The head of the 2 ← 0 band of ⁹Be³¹P⁺

For the ³Σ⁻ state of ⁹Be³¹P⁺, with electron spin ignored, let ρ = r/(2.059 Å) > 0 be the scaled bond length and z = 1 − 1/ρ. At rotational quantum number J, in cm⁻¹,

H_J = 0.5696(−d²/dρ² + J(J + 1)/ρ²) + V, V = 157000z² − 198000z³ − 101000z⁴ + 259000z⁵ + 1500000z⁶.

The constant B = 0.5696 belongs to the reduced mass 6.981 u. V was fitted to CCSD(T)/def2-TZVPP energies from 1.74 to 2.58 Å (rms error 2 cm⁻¹ about its unrounded minimum) and made to keep a single well outside that range; the rounded numbers define H_J.

Its eigenvalues are E(v, J), v = 0, 1, …. The R branch has lines R(J) = E(2, J + 1) − E(0, J). Find a J at which they stop rising and turn back, and prove it. All claims are about this model, not about experiment.

Bounds, including derived ones, are rounded outwards (lower ones down, upper ones up). Widths come from the rounded bounds, not all of which are printed.

An uncertified grid solution has rotational constants B₀ = 0.56592 and B₂ = 0.55121. With m = J + 1 the lines are then near 1160.27 + 1.11713m − 0.01471m², highest at J ≈ 37.0. The centrifugal term −4Dm³, with D = 0.5696²/157000 = 2.07×10⁻⁶, moves this to 35.8, and the grid's own lines peak at J = 36. A proof needs opposite signs for

R(36) − R(35) = E(2, 37) − E(2, 36) − E(0, 36) + E(0, 35),
R(37) − R(36) = E(2, 38) − E(2, 37) − E(0, 37) + E(0, 36).

Upper bounds alone decide neither. Sharp lower bounds up to v = 2 need a rough one on v = 3. Sturm's theorem gives V ≥ 108000(z − 0.001)² − 1 on z < 1. This Kratzer potential has the exact levels 108000·0.999²·(1 − g/n²) − 1, with g = 108000/0.5696 = 189606.742 and n = v + ½ + √(g + (J + ½)²). Hence E(3, 35) ≥ 2405.8 (n = 440.383270), E(3, 36) ≥ 2445.2 (n = 440.465664), E(3, 37) ≥ 2485.7 (n = 440.550331) and E(3, 38) ≥ 2527.3 (n = 440.637269).

At J = 37, the 3 functions ρ^(512.4 + k) exp(−504ρ), k = 0, 1, 2, have Ritz values θ = 1089.22, 1665.25, 2229.78, rounded up. The residuals (H − θᵢ)φᵢ of the Ritz vectors have the Gram matrix

G ≈ [214.9, −103.0, 50.19; −103.0, 847.2, −347.4; 50.19, −347.4, 1961].

The distances to 2485.7 are d = 1396, 820.5, 255.9. Lehmann's lower bounds are the eigenvalues of the matrix form of Temple's formula,

θᵢδᵢⱼ − Gᵢⱼ/√(dᵢdⱼ) ≈ [1089.07, 0.10, −0.08; 0.10, 1664.21, 0.76; −0.08, 0.76, 2222.11],

namely E(0, 37) ≥ 1089.06, E(1, 37) ≥ 1664.20 and E(2, 37) ≥ 2222.11.

The table's first two rows take their upper bounds from ρ^512.4 to ρ^514.4, times exp(−504ρ), and each later row adds one power at either end. Widths of enclosures are relative to 2B = 1.1392, the spacing of lines near the band's origin. Bounds that are not printed are kept to 7 decimals. Lehmann's times leave out optimizing the Kratzer potential and the exponents.

lower bounds | width of E(0, 37) | width of E(2, 37) | R(36) − R(35) | R(37) − R(36) | time
Kratzer | 4590% | 19600% | [−276, 277] | [−276, 277] | 200 ms
Lehmann, 3 functions | 14% | 673% | [−8, 8] | [−8, 8] | 30 ms
Lehmann, 5 functions | 0.025% | 641% | [−8, 8] | [−8, 8] | 30 ms
Lehmann, 7 functions | 0.0013% | 2.3% | [−0.022, 0.031] | [−0.053, −0.001] | 30 ms
Lehmann, 9 functions | 4.4×10⁻⁵% | 0.096% | [0.0030, 0.0052] | [−0.0289, −0.0265] | 40 ms
Lehmann, 11 functions | 8.8×10⁻⁶% | 0.0031% | [0.004112, 0.004183] | [−0.027654, −0.027582] | 40 ms
Lehmann, 13 functions | 8.8×10⁻⁶% | 1.8×10⁻⁵% | [0.0041473, 0.0041478] | [−0.0276181, −0.0276175] | 50 ms

Both signs are first decided with 9 functions. The last row gives

J | E(0, J) | E(2, J + 1) | R(J)
35 | [1007.2861519, 1007.2861520] | [2188.2731174, 2188.2731175] | [1180.9869654, 1180.9869656]
36 | [1047.6443644, 1047.6443645] | [2228.6354774, 2228.6354776] | [1180.9911129, 1180.9911132]
37 | [1089.1011193, 1089.1011194] | [2270.0646145, 2270.0646147] | [1180.9634951, 1180.9634954]

So the R branch of ⁹Be³¹P⁺ turns back at J = 36, about 20.7 cm⁻¹ above the band's origin. The rigid estimate 37.0 is 1 line too late, and the corrected one, 35.8, names the right line.

Gaps and ratios use the printed bounds unless stated. Intermediate decimals and uncertified values are each rounded from full precision.